Confining the equilibrium size of ¹Σu⁺ in two electrons on four charges 3/4 (line)

Two electrons move in the continuum around fixed point charges: X(1), X(2), X(3) and X(4) lie on a line in that order, with spacing R. In atomic units Ĥ = h₁ + h₂ + 1/r₁₂ + C/R, with h = −∇²/2 − (3/4)/r_X(1) − (3/4)/r_X(2) − (3/4)/r_X(3) − (3/4)/r_X(4). Here C/R is the centres' exact repulsion, so C is 3·(9/16)/1 + 2·(9/16)/2 + (9/16)/3 = 2.4375. The point group is D∞h, of whose rotations about the z axis only multiples of 45° are used to sort the states. E(R) is the lowest level in ¹Σu⁺ (transforming like z). Where is its minimum, with the shape held fixed?

Bounds are rounded outwards (lower ones down, upper ones up), and each chord's constant term comes from its rounded slope. Gaps and percentages come from the printed numbers, and the gaps are rounded up.

At each size, h is replaced by certified lower bounds on its levels, and 1/r₁₂ by the smaller (Q r₁₂ Q)⁻¹ on a set Q of orbital pairs. That is Bazley's lower bound on E, and it also gives a ρ below the next level. A normalized ψ of K correlated Gaussians gives the upper bound λ, with residual r = (Ĥ − λ)ψ. For a shift c that makes Ĥ + c positive, (Ĥ − E)(Ĥ − ρ)/(Ĥ + c) ≥ 0. This weighted form of Temple's inequality puts E within the gap μ(ρ + c)/(ρ − λ) of λ, for a certified μ ≥ ⟨r|(Ĥ + c)⁻¹|r⟩, rounded up far enough to cover the rounding of λ. An uncertified scan with a small basis locates the well and guides the choice of sizes. At R = 3.37, where ρ = −0.481 and c = 2.107:

K | λ | weighted gap
8 | −0.621 | 0.0206·1.626/0.140 ≤ 0.240
16 | −0.6299 | 0.00522·1.626/0.1489 ≤ 0.0571
32 | −0.6319 | 0.00110·1.626/0.1509 ≤ 0.0119
64 | −0.63230 | 0.000134·1.626/0.15130 ≤ 0.00145
128 | −0.632348 | 1.18×10⁻⁵·1.626/0.151348 ≤ 0.000127
256 | −0.6323523 | 1.14×10⁻⁶·1.626/0.1513523 ≤ 0.0000123

The well's lowest upper bound is U = −0.6323523, at R = 3.37. Other sizes, each with its own c, can do with fewer Gaussians where they lie well above that:

R | Bazley | ρ | K | λ | weighted gap | best lower bound L | seconds
0.7 | 0.5610 | 0.931 | 8 | 0.602 | 0.0276·4.849/0.329 ≤ 0.407 | 0.5610 | 14
1.6 | −0.5121 | −0.156 | 32 | −0.49325 | 0.000920·2.541/0.33725 ≤ 0.00694 | −0.50019 | 18
2.55 | −0.6283 | −0.386 | 64 | −0.62068 | 0.000134·1.789/0.23468 ≤ 0.00103 | −0.62171 | 21
3 | −0.6364 | −0.450 | 128 | −0.630683 | 1.29×10⁻⁵·1.668/0.180683 ≤ 0.000120 | −0.630803 | 32
3.2 | −0.6365 | −0.469 | 256 | −0.6320357 | 1.59×10⁻⁶·1.64/0.1630357 ≤ 0.0000160 | −0.6320517 | 64
3.29 | −0.6364 | −0.477 | 256 | −0.6322802 | 1.22×10⁻⁶·1.633/0.1552802 ≤ 0.0000129 | −0.6322931 | 69
3.33 | −0.6365 | −0.479 | 256 | −0.6323318 | 1.18×10⁻⁶·1.62/0.1533318 ≤ 0.0000125 | −0.6323443 | 60
3.37 | −0.6361 | −0.481 | 256 | −0.6323523 | 1.14×10⁻⁶·1.626/0.1513523 ≤ 0.0000123 | −0.6323646 | 78
3.43 | −0.6359 | −0.485 | 256 | −0.6323302 | 1.24×10⁻⁶·1.615/0.1473302 ≤ 0.0000136 | −0.6323438 | 60
3.47 | −0.6358 | −0.487 | 256 | −0.6322837 | 1.31×10⁻⁶·1.621/0.1452837 ≤ 0.0000147 | −0.6322984 | 71
3.56 | −0.6353 | −0.493 | 256 | −0.6320980 | 1.05×10⁻⁶·1.593/0.1390980 ≤ 0.0000121 | −0.6321101 | 66
3.75 | −0.6343 | −0.502 | 256 | −0.6314114 | 1.03×10⁻⁶·1.598/0.1294114 ≤ 0.0000128 | −0.6314242 | 68
4.1 | −0.6317 | −0.515 | 128 | −0.629472 | 1.11×10⁻⁵·1.581/0.114472 ≤ 0.000154 | −0.629626 | 27
4.8 | −0.6255 | −0.528 | 128 | −0.624485 | 8.58×10⁻⁶·1.595/0.096485 ≤ 0.000142 | −0.624627 | 27
6.1 | −0.6159 | −0.539 | 32 | −0.61442 | 0.000426·1.632/0.07542 ≤ 0.00922 | −0.6159 | 16
8.7 | −0.5999 | −0.545 | 8 | −0.5971 | 0.00388·1.745/0.0521 ≤ 0.1300 | −0.5999 | 38

Scaling lengths by R turns R²Ĥ into a kinetic energy plus R times a fixed potential, so R²E is concave and lies above its chords. Between sizes a and b, R²(E − U) is therefore at least its own chord less |U|(R − a)(b − R). Give each size with L > U the reach w = R√((L − U)/|U|), rounded down. By Cauchy–Schwarz, E stays above U between two sizes whose reaches add up to more than the step between them:

R | L − U | w | w + next w, against the step
0.7 | 1.1933523 | 0.961 | 1.692 > 0.9
1.6 | 0.1321623 | 0.731 | 1.061 > 0.95
2.55 | 0.0106423 | 0.33 | 0.478 > 0.45
3 | 0.0015493 | 0.148 | 0.2177 > 0.2
3.2 | 0.0003006 | 0.0697 | 0.1015 > 0.09
3.29 | 0.0000592 | 0.0318 | 0.0436 > 0.04
3.33 | 0.0000080 | 0.0118 | —
3.37 | −0.0000123 | no reach | —
3.43 | 0.0000085 | 0.0125 | 0.0445 > 0.04
3.47 | 0.0000539 | 0.032 | 0.1016 > 0.09
3.56 | 0.0002422 | 0.0696 | 0.2126 > 0.19
3.75 | 0.0009281 | 0.143 | 0.412 > 0.35
4.1 | 0.0027263 | 0.269 | 0.799 > 0.7
4.8 | 0.0077253 | 0.53 | 1.513 > 1.3
6.1 | 0.0164523 | 0.983 | 2.953 > 2.6
8.7 | 0.0324523 | 1.97 | —

For small R, uniting the centres and dropping the electrons' repulsion (1s², charge 3) gives E ≥ −9 + 2.4375/R, which is at least 3.18 up to R = 0.2. Its reach there is 0.491, and 1.452 > 0.5 joins it to R = 0.7. Over R ≤ 8.7, then, E is lowest between R = 3.33 and 3.43 (±1.5%), which proves a local minimum. The chords there, rounded down to R²E ≥ 7.1154240 − 4.2424705R and 7.2958211 − 4.2960008R, keep E above −0.632379 and −0.632404, so that minimum is in [−0.632404, −0.6323523]. Reaching R = 8.7 from there costs at least 0.0324523. The minimum is between 0.0698523 and 0.069904 below separated centres with one 1s electron on a charge 3/4 and one 1s electron on another charge 3/4 (−9/32 − 9/32 = −0.5625), a depth known to ±0.037%. Other ways of breaking up, or of changing shape, may lie lower. Bazley's bounds alone first exceed U at R = 2.55 and 4.1, going outwards.